Three-photon Rabi model with a Kerr term: fifth level of a sector

A doublet (σz = ±1, σ₊ = σ₋† = |↑⟩⟨↓|) couples to an untruncated oscillator a. In units of a's quantum,
H = a†a + 0.1σz + 0.25a†²a² + 0.02(a³ + a†³)(σ₊ + σ₋).
Enclose the fifth-lowest eigenvalue E among the states that H connects to |0,↑⟩ (no quanta).

Bounds are rounded outwards (lower ones down, upper ones up). Gaps and percentage errors come from the printed numbers.

a³σ₋ annihilates |0,↑⟩, and a†³σ₋ and a†³σ₊ alternately generate |0,↑⟩, |3,↓⟩, |6,↑⟩, |9,↓⟩, |12,↑⟩, …. In this chain d(n) = ⟨n|H|n⟩ and β(n) = ⟨n−1|H|n⟩², counting sites from 0.
|6j,↑⟩: d(2j) = 6j + 0.1 + 0.25(6j)(6j−1) = 9j² + 4.5j + 0.1, β(2j) = 0.0004(6j)(6j−1)(6j−2).
|6j+3,↓⟩: d(2j+1) = (6j+3) − 0.1 + 0.25(6j+3)(6j+2) = 9j² + 13.5j + 4.4, β(2j+1) = 0.0004(6j+3)(6j+2)(6j+1).
Thus d = 0.1, 4.4, 13.6, 26.9, 45.1, 67.4, 94.6, 125.9, … and β = 0, 0.0024, 0.048, 0.2016, 0.528, 1.092, 1.9584, 3.192, ….

For any weight q > 0, a link can lower the energy by at most qψ(n)² + (β/q)ψ(n−1)², by a completed square. So H ≥ diag R, with R(n) = d(n) − q(n) − β(n+1)/q(n+1) and q(0) = 0. For the tail, q(2j) = 0.1(6j)(6j−1) and q(2j+1) = 0.1(6j+3)(6j+2) give
R(2j) = 9j² + 4.5j + 0.1 − 0.1(6j)(6j−1) − 0.004(6j+1) = 5.4j² + 5.076j + 0.096,
R(2j+1) = 9j² + 13.5j + 4.4 − 0.1(6j+3)(6j+2) − 0.004(6j+4) = 5.4j² + 10.476j + 3.784.
Beyond site 7, R(n) ≥ R(8) = 106.8 ≥ x = 45.079, so there the pivots of H − x, eliminated inwards by p(n) = d(n) − x − β(n+1)/p(n+1), are at least q(n). From q(8) = 55.2, rounding down:
p(7): 80.821 − 4.8576/55.2 → 80.733
p(6): 49.521 − 3.192/80.733 → 49.481
p(5): 22.321 − 1.9584/49.481 → 22.281
p(4): 0.021 − 1.092/22.281 → −0.029
p(3): −18.179 + 0.528/0.029 → 0.027
p(2): −31.479 − 0.2016/0.027 → −38.946
p(1): −40.679 + 0.048/38.946 → −40.678
p(0): −44.979 + 0.0024/40.678 → −44.979
With four negative pivots, Sylvester's law of inertia allows at most four levels below x, so E ≥ 45.079.

Cutting the chain after site 7 can only raise each level (Ritz). At x = 45.081, rounding up:
p(7): 80.819 → 80.819
p(6): 49.519 − 3.192/80.819 → 49.48
p(5): 22.319 − 1.9584/49.48 → 22.28
p(4): 0.019 − 1.092/22.28 → −0.03
p(3): −18.181 + 0.528/0.03 → −0.581
p(2): −31.481 + 0.2016/0.581 → −31.134
p(1): −40.681 + 0.048/31.134 → −40.679
p(0): −44.981 + 0.0024/40.679 → −44.98
Five are negative, so E < 45.081.

Likewise, with more digits and enough sites to converge, for levels 1 to 6:
level | uncoupled | lower | upper
1 | 0.1 | 0.0994 | 0.0995
2 | 4.4 | 4.3953 | 4.3954
3 | 13.6 | 13.5900 | 13.5901
4 | 26.9 | 26.8861 | 26.8862
5 | 45.1 | 45.0800 | 45.0801
6 | 67.4 | 67.3769 | 67.3770
Levels 1 and 2 stay at least 4.29 apart.

Levels 4 to 6 have the mean spacing D ≈ 20.2. Each row is a separate certificate, whose pivots keep more digits than the worked ones.
last site kept | lower (pivots) | upper (chain cut there) | gap/D | time
4 | 45.077 | 45.129 | 0.0026 | 3 ms
5 | 45.07998 | 45.08013 | 7.4e-6 | 4 ms
6 | 45.08004127 | 45.08004141 | 6.9e-9 | 6 ms
7 | 45.0800413400 | 45.0800413401 | 5.0e-12 | 5 ms

The uncertified eigenvector's largest weight is 99.6% on |12,↑⟩, with ⟨a†a⟩ ≈ 12.0 and ⟨σz⟩ ≈ 0.992. Second-order perturbation theory about site 4 gives 45.1 + 0.528/18.2 − 1.092/22.3 ≈ 45.08004238, which is too high by 5.1e-6% of D.